Raising a lower bound with dressed operators: 5 electrons in 4 orbitals of the nitrate radical with the three bonds at N each 8° out of plane

The nitrate radical (NO₃, SMILES O=[N+]([O-])[O], with its heavy atoms numbered from the left), with the three bonds at N each 8° out of plane. Bond lengths in Å: O1–N, N–O4 1.22. We keep 5 electrons in 4 localized ROHF/6-31G orbitals of the doublet, and freeze the other 26. Filled in the mean field: 1 = π(O1–N), 2 = π(N–O4). Half filled: 3 = pz(O3). Empty: 4 = π*(O1–N–O4).

Let a_p and b_p remove an up and a down electron from orbital p, and E_pq = a_p†a_q + b_p†b_q. Then H = Σ h_pq E_pq + ½ Σ (pq|rs) (E_pq E_rs − δ_qr E_ps) is defined by these rounded integrals, with h_pq = h_qp and (pq|rs) = (qp|rs) = (rs|pq). Any others are set to zero. That can drop small repulsion integrals, apart from their mean field, which we add to h. With that and the rounding, this H is only a model of the active space. Energies are in millihartree.
h11 = −2179, h22 = −2179, h33 = −1926, h44 = −1916, h12 = −162, h13 = 2, h14 = 75, h23 = −2, h24 = 75
(11|11) = 619, (11|22) = 332, (11|33) = 287, (11|44) = 477, (22|22) = 619, (22|33) = 287, (22|44) = 477, (33|33) = 788, (33|44) = 358, (44|44) = 538
(12|12) = 30, (14|14) = 132, (24|24) = 132, (34|34) = 4
(11|12) = −2, (11|14) = 101, (11|24) = −88, (11|34) = −2, (22|12) = −2, (22|14) = −88, (22|24) = 101, (22|34) = 2, (33|12) = 26, (33|13) = −2, (33|14) = −44, (33|23) = 2, (33|24) = −44, (44|12) = 32, (44|14) = −47, (44|24) = −47
(12|14) = −44, (12|24) = −44

E₀ is the lowest energy of this finite-basis H for N↑ = 3 up and N↓ = 2 down electrons. Write u_p = a_p†a_p and d_p = b_p†b_p for the occupations. ⟨H⟩ is linear in the moments, the expectation values of normal-ordered products, which make up the reduced density matrices (RDMs). As H is real, we can take the state to be real, so that a product and its adjoint have the same moment. Minimizing ⟨H⟩ over all values of the moments that meet a chosen set of necessary conditions is a semidefinite program, and gives a lower bound (the variational 2-RDM method, or bootstrap).

The N-representability conditions that we impose are:
- Sum rules: ⟨(N↑ − 3)X⟩ = ⟨(N↓ − 2)X⟩ = 0, where X is 1, a_p†a_q or b_p†b_q.
- Box bounds: a product of occupations has a moment between 0 and 1, and any other moment is within ±0.5.
- ⟨A†A⟩ ≥ 0 for each single operator A that is a product of one or two creators or annihilators.
- The square O†O has ⟨O†O⟩ ≥ 0 for every real combination O of the operators in a chosen basis, so that their moment matrix ⟨A†B⟩ is positive semidefinite. It has a block for each way of changing N↑ and N↓: a†a (with b†b and 1), a†b, b†a, aa, ba, bb, a†a†, a†b†, b†b†, a, b, a† and b†. Complete blocks give the P (pair), Q (hole pair) and G (particle–hole) conditions.

This H is small enough to diagonalize, so we do that first. To make a trial state, we take the main kets of the exact lowest state, and optimize and round their amplitudes. This trial state, which we don't normalize, gives an upper bound. In its kets, pq creates the singlet pair a_p†b_q† + a_q†b_p†, pp creates a_p†b_p†, and a lone p creates a_p†.
ψ = 100|11 22 3⟩ − 14|11 44 3⟩ − 14|22 44 3⟩ − 3|11 24 3⟩ − 3|12 44 3⟩ − 3|14 22 3⟩
Its energy is U ≈ −7024.622, and its correlation energy, counted from its first ket, is 37. The orbitals hold 1.96, 1.96, 1.00 and 0.08 electrons. By the gap we mean U minus the lower bound, and by a gain or loss a rise or fall of the lower bound. We also solve with complete blocks beforehand, and use that bound and E₀ to judge our progress and decide when to stop.

We start with these operators in the basis:
Complete blocks: aa, ba, bb, a†a†, a†b†, b†b†
The bound is then −7026.356.

The solver's cost grows with the size of the moment matrix, so here we add dressed operators: fixed combinations of up to 5 terms, each of which takes only one row. To find candidates, we take the matrix that each block would have if it were complete, as 1 − θ times its value at the minimizer plus θ times its value in ψ. We search it for small submatrices with a negative eigenvalue, and round the lowest eigenvectors of the most promising. There are three ways to use each: imposing only its own square, adding it to the basis as one operator, so that it can mix with the others in its block, and adding each of its terms separately. Each way includes the one before. At each step we try each candidate as one operator, and keep the one that gains most. Afterwards we compare the three ways for the winner and a random sample of the others. Choices are made before rounding, and ties or very near ties are broken arbitrarily. Gains, losses and computed bounds follow from the rounded gaps, so a very small gain or loss shows as zero. Moments, matrix entries, weights and other diagnostics are each rounded from unrounded values, so they can disagree in the last digits, or show as zero when small. Numbers are computed in floating point unless they are called proved. Proved bounds are rounded outwards, and the windows between them come from the printed numbers, as do percentages. By the minimizer we mean the optimal moments, taken near their analytic centre if they aren't unique.

The dual solution is a certificate: it writes ⟨H⟩ as the bound plus nonnegative terms, such as weighted squares. A term's slack is its value in ψ, so the slacks add up to the gap and show where the bound, or ψ, falls short. In a tight certificate, an operator's square can therefore have a large weight only if the operator nearly annihilates ψ. A certificate's split into squares isn't unique, so squares that we quote in different places can come from different splits.

Step 1. The gap is 1.734. We try 11 candidates, and show 6.
The minimizer has ⟨d3a1†a2⟩ = −0.005 (0.000 in ψ; coefficient 52 in ⟨H⟩, counting every term with this moment) and ⟨d3b1†b2⟩ = 0.0031 (0.0000 in ψ; coefficient 52 in ⟨H⟩). For A = a1†a2, B = b2†b1, C = d3 and D = d4,
⟨A†A⟩ = ⟨u2⟩ − ⟨u1u2⟩ = 0.0207
⟨A†B⟩ = ⟨a1†b1†b2a2⟩ = 0.0207, ⟨B†B⟩ = ⟨d1⟩ − ⟨d1d2⟩ = 0.0243
⟨A†C⟩ = ⟨d3a1†a2⟩ = −0.0054, ⟨B†C⟩ = ⟨d3b1†b2⟩ = 0.0031, ⟨C†C⟩ = ⟨d3⟩ = 0.0069
⟨A†D⟩ = ⟨d4a1†a2⟩ = 0.014, ⟨B†D⟩ = ⟨d4b1†b2⟩ = 0.006, ⟨C†D⟩ = ⟨d3d4⟩ = 0, ⟨D†D⟩ = ⟨d4⟩ = 0.04
So O = A − 0.8B + 0.8C − 0.2D has ⟨O†O⟩ = −0.0071, against 0.0043 in ψ.
θ | O | ⟨O†O⟩ | in ψ | gain from its square | as one operator | as separate terms
0 | d3 + 0.7 a1†a2 + 0.7 a2†a1 − 0.7 b1†b2 − 0.7 b2†b1 | −0.015 | 0.0017 | 0.047 | 0.047 | 0.069
0 | a1†a2 − 0.8 b2†b1 + 0.8 d3 − 0.2 d4 | −0.0071 | 0.0043 | 0.036 | 0.036 | 0.039
0.7 | b1†b4 + 0.8 b1†b3 + 0.14 a4†a1 + 0.03 d1 | −0.0089 | 0.00086 | 0.035 | 0.035 | 0.037
0 | a1†a4 + a2†a4 + 0.1 b4†b1 + 0.1 b4†b2 + 0.05 d2 | −0.013 | 0.0004 | 1.033 | 1.033 | 1.273
0.7 | a3†b3 − 0.9 a4†b4 | −0.022 | 0.0014 | 0.060 | 0.060 | 0.067
0 | a1†b3 − a2†b3 | −0.0080 | 0 | 0.588 | 0.588 | 0.588
We keep a1†a4 + a2†a4 + 0.1 b4†b1 + 0.1 b4†b2 + 0.05 d2. To see why a2†a4 and b4†b2 go together, note that a2†a4|11 44 3⟩ = b4†b2|11 22 3⟩. These kets have amplitudes −14 and 100 in ψ, so they cancel in a2†a4 + 0.14 b4†b2. Its square averages to 0.0018 in ψ, against 0.020 for a2†a4 alone.

Step 2. The gap is 0.701. We try 11 candidates, and show 6.
Slack in each block or other part of the certificate, leaving out any that rounds to zero: single operators 0.09, a†a 0.04, ba 0.52, bb 0.01, a†b† 0.03, b†b† 0.01.
Terms with most slack, taking at most one from each block: the square of b4a4 + 0.14 b1a1 + 0.14 b2a2 − 0.03 b2a1 + … with weight 348 has 0.50.
The minimizer has ⟨a3†b4†b3a4⟩ = −0.006 (0.000 in ψ; coefficient 8 in ⟨H⟩). For A = a3†b3 and B = a4†b4,
⟨A†A⟩ = ⟨d3⟩ − ⟨u3d3⟩ = 0.000
⟨A†B⟩ = −⟨a3†b4†b3a4⟩ = 0.0060, ⟨B†B⟩ = ⟨d4⟩ − ⟨u4d4⟩ = 0
So O = A − B has ⟨O†O⟩ = −0.012, against 0.0017 in ψ.
θ | O | ⟨O†O⟩ | in ψ | gain from its square | as one operator | as separate terms
0.7 | b1†b4 + 0.7 b1†b3 + 0.14 a4†a1 − 0.03 a4†a2 + 0.03 d1 | −0.0068 | 0.00004 | 0.019 | 0.019 | 0.051
0.7 | b1†b3 + b1†b4 + 0.14 a4†a1 − 0.03 a4†a2 | −0.0078 | 0.00090 | 0.012 | 0.012 | 0.025
0 | a3†b3 − a4†b4 | −0.012 | 0.0017 | 0.035 | 0.035 | 0.035
0.7 | a4†b4 − 0.9 a3†b3 + 0.2 a1†b4 + 0.04 a4†b2 | −0.013 | <0.0001 | 0.044 | 0.044 | 0.150
0.7 | a3†b3 − 0.7 a4†b4 | −0.0084 | 0.00084 | 0.035 | 0.035 | 0.035
0 | a4†b4 + 0.03 a4†b1 | −0.00087 | 0.00086 | 0.038 | 0.038 | 0.039
We keep a4†b4 − 0.9 a3†b3 + 0.2 a1†b4 + 0.04 a4†b2. Note that a4†b4|11 24 3⟩ = a4†b2|11 22 3⟩. These kets have amplitudes −3 and 100 in ψ, so they cancel in a4†b4 + 0.03 a4†b2. Its square averages to 0.00086 in ψ, against 0.0017 for a4†b4 alone.

Step 3. The gap is 0.657. We try 9 candidates, and show 6.
The minimizer has ⟨d2b3†b4⟩ = −0.004 (0.000 in ψ; coefficient 4 in ⟨H⟩). For A = b2†b4, B = b2†b3 and C = a4†a2,
⟨A†A⟩ = ⟨d4⟩ − ⟨d2d4⟩ = 0.0202
⟨A†B⟩ = ⟨b3†b4⟩ − ⟨d2b3†b4⟩ = 0.0043, ⟨B†B⟩ = ⟨d3⟩ − ⟨d2d3⟩ = 0.0015
⟨A†C⟩ = ⟨a2†b2†b4a4⟩ = −0.138, ⟨B†C⟩ = ⟨a2†b2†b3a4⟩ = 0, ⟨C†C⟩ = ⟨u2⟩ − ⟨u2u4⟩ = 0.96
So O = A − 0.9B + 0.14C has ⟨O†O⟩ = −0.0061, against 0.0018 in ψ.
θ | O | ⟨O†O⟩ | in ψ | gain from its square | as one operator | as separate terms
0 | b2†b4 − 0.7 b2†b3 + 0.14 a4†a2 + 0.03 u2 | −0.0057 | 0.00086 | 0.010 | 0.010 | 0.016
0 | b2†b4 − 0.9 b2†b3 + 0.14 a4†a2 | −0.0061 | 0.0018 | 0.006 | 0.006 | 0.011
0.7 | b2†b4 − 0.7 b2†b3 + 0.14 a4†a2 − 0.03 a4†a1 + 0.03 d2 | −0.0067 | 0.00004 | 0.016 | 0.016 | 0.054
0.7 | b2†b3 − b2†b4 − 0.14 a4†a2 + 0.03 a4†a1 | −0.0077 | 0.00090 | 0.009 | 0.009 | 0.023
0 | a4†b4 + 0.4 a3†b3 + 0.3 a1†b4 + 0.3 a2†b4 | −0.0042 | 0.00002 | 0.101 | 0.111 | 0.122
0 | a4†b4 + 0.3 a1†b4 + 0.3 a2†b4 | −0.0032 | 0.00002 | 0.113 | 0.113 | 0.118
We keep a4†b4 + 0.3 a1†b4 + 0.3 a2†b4.

Step 4. The gap is 0.544. We try 10 candidates, and show 5.
The minimizer has ⟨d2b3†b4⟩ = −0.0032 (0.0000 in ψ; coefficient 4 in ⟨H⟩). For A = b2†b4, B = b2†b3 and C = a4†a2,
⟨A†A⟩ = ⟨d4⟩ − ⟨d2d4⟩ = 0.0206
⟨A†B⟩ = ⟨b3†b4⟩ − ⟨d2b3†b4⟩ = 0.0032, ⟨B†B⟩ = ⟨d3⟩ − ⟨d2d3⟩ = 0.0007
⟨A†C⟩ = ⟨a2†b2†b4a4⟩ = −0.137, ⟨B†C⟩ = ⟨a2†b2†b3a4⟩ = 0.000, ⟨C†C⟩ = ⟨u2⟩ − ⟨u2u4⟩ = 0.96
So O = A − 0.9B + 0.14C has ⟨O†O⟩ = −0.0041, against 0.0018 in ψ.
θ | O | ⟨O†O⟩ | in ψ | gain from its square | as one operator | as separate terms
0 | b2†b4 − 0.9 b2†b3 + 0.14 a4†a2 | −0.0041 | 0.0018 | 0.008 | 0.008 | 0.011
0 | b2†b4 − 0.8 b2†b3 + 0.14 a4†a2 − 0.03 a4†a1 | −0.0048 | 0.00090 | 0.013 | 0.013 | 0.020
0 | b2†b3 − b2†b4 − 0.14 a4†a2 | −0.0048 | 0.0018 | 0.008 | 0.008 | 0.011
0.7 | b2†b3 − 0.8 b2†b4 − 0.1 a4†a2 + 0.02 a4†a1 | −0.0043 | 0.00072 | 0.010 | 0.010 | 0.020
0.7 | a2†b4 − 0.3 a1†b4 − 0.15 a4†b2 + 0.08 a4†b1 | −0.0015 | 0.00011 | 0.067 | 0.071 | 0.460
We keep a2†b4 − 0.3 a1†b4 − 0.15 a4†b2 + 0.08 a4†b1. Note that a1†b4|22 44 3⟩ = −a4†b1|11 22 3⟩. These kets have amplitudes −14 and 100 in ψ, so they cancel in a1†b4 − 0.14 a4†b1. Its square averages to 0.00088 in ψ, against 0.020 for a1†b4 alone.

Step 5. The gap is 0.473. We try 11 candidates, and show 5.
The minimizer has ⟨d1b3†b4⟩ = 0.0034 (0.0000 in ψ; coefficient −4 in ⟨H⟩). For A = b1†b4, B = b1†b3 and C = a4†a1,
⟨A†A⟩ = ⟨d4⟩ − ⟨d1d4⟩ = 0.0204
⟨A†B⟩ = ⟨b3†b4⟩ − ⟨d1b3†b4⟩ = −0.0035, ⟨B†B⟩ = ⟨d3⟩ − ⟨d1d3⟩ = 0.0009
⟨A†C⟩ = ⟨a1†b1†b4a4⟩ = −0.138, ⟨B†C⟩ = ⟨a1†b1†b3a4⟩ = 0.000, ⟨C†C⟩ = ⟨u1⟩ − ⟨u1u4⟩ = 0.96
So O = A + 0.9B + 0.14C has ⟨O†O⟩ = −0.0050, against 0.0018 in ψ.
θ | O | ⟨O†O⟩ | in ψ | gain from its square | as one operator | as separate terms
0 | b1†b4 + 0.9 b1†b3 + 0.14 a4†a1 | −0.0050 | 0.0018 | 0.015 | 0.016 | 0.028
0 | a2†b3 + 0.8 a4†b4 + 0.6 a1†b1 + 0.4 a2†b2 | −0.0053 | 0.00021 | 0.001 | 0.002 | 0.268
0.7 | a1†b1 − 0.2 a1†b2 − 0.03 a4†b1 | −0.0016 | 0.00004 | 0.202 | 0.232 | 0.256
0 | a1†b4 − 0.14 a4†b1 | −0.00056 | 0.00088 | 0.020 | 0.057 | 0.063
0 | a1†b1 − 0.2 a1†b4 | −0.00057 | 0.00090 | 0.016 | 0.034 | 0.055
We keep a1†b1 − 0.2 a1†b2 − 0.03 a4†b1. Note that a1†b1|14 22 3⟩ = −a4†b1|11 22 3⟩. These kets have amplitudes −3 and 100 in ψ, so they cancel in a1†b1 − 0.03 a4†b1. Its square averages to 0.00081 in ψ, against 0.0017 for a1†b1 alone.

With 5 dressed operators, the bound is −7024.863 and the gap is 0.241. We stop here, because the gap meets our target of 0.334. We did try 9 more candidates, which would have gained up to 0.017, but we leave them out. The operators' squares alone would leave a gap of 0.273, and their separate terms (13 operators) would leave 0.066.
For comparison, a greedy search with up to 5 plain operators picks these, with the gap after each: a1†b3 and a2†b3 → 1.146; a3†b3 and a4†b4 → 1.062; a1†b1 → 0.982.

Completing every block, which gives all of P, Q and G, would leave a gap of 0.065. Adding the T1 and T2 conditions as well, ⟨O†O + OO†⟩ ≥ 0 for every cubic O, would leave 0.065.

The sum-of-squares certificate for the conditions that we chose, rounded to rational numbers and verified in exact arithmetic, proves E₀ ≥ −7024.864. These are some of its main squares:
weight | operator | slack
746 | a1†b1† + 0.19 a4†b1† + 0.16 a1†b4† + 0.14 a4†b4† + … | 0.001
562 | a2†b2† + 0.27 a2†b4† + 0.25 a4†b2† + 0.13 a2†b1† + … | 0.003
321 | a4†b1† + 0.39 a4†b2† − 0.17 a1†b2† − 0.1 a2†b1† + … | 0.016
271 | a1†b2† − 0.14 a1†b4† − 0.11 a2†b4† + 0.11 a2†b1† + … | 0.005
269 | a4†b2† + 0.3 a2†b4† − 0.18 a2†b1† + 0.07 a1†b4† + … | 0.012
55 | b4a4 + 0.14 b1a1 + 0.14 b2a2 + 0.07 b3a3 + … | 0.078
Note that a1†b1†|22 44 3⟩ = a4†b4†|11 22 3⟩. These kets have amplitudes −14 and 100 in ψ, so they cancel in a1†b1† + 0.14 a4†b4†. Its square averages to 0 in ψ, against 0.019 for a1†b1† alone.

With the trial state, we have proved −7024.864 ≤ E₀ ≤ −7024.622, a window of 0.242, or 0.65% of ψ's correlation energy. Our earlier diagonalization gave E₀ ≈ −7024.687, so the lower bound is off by 0.177 and the upper by 0.065.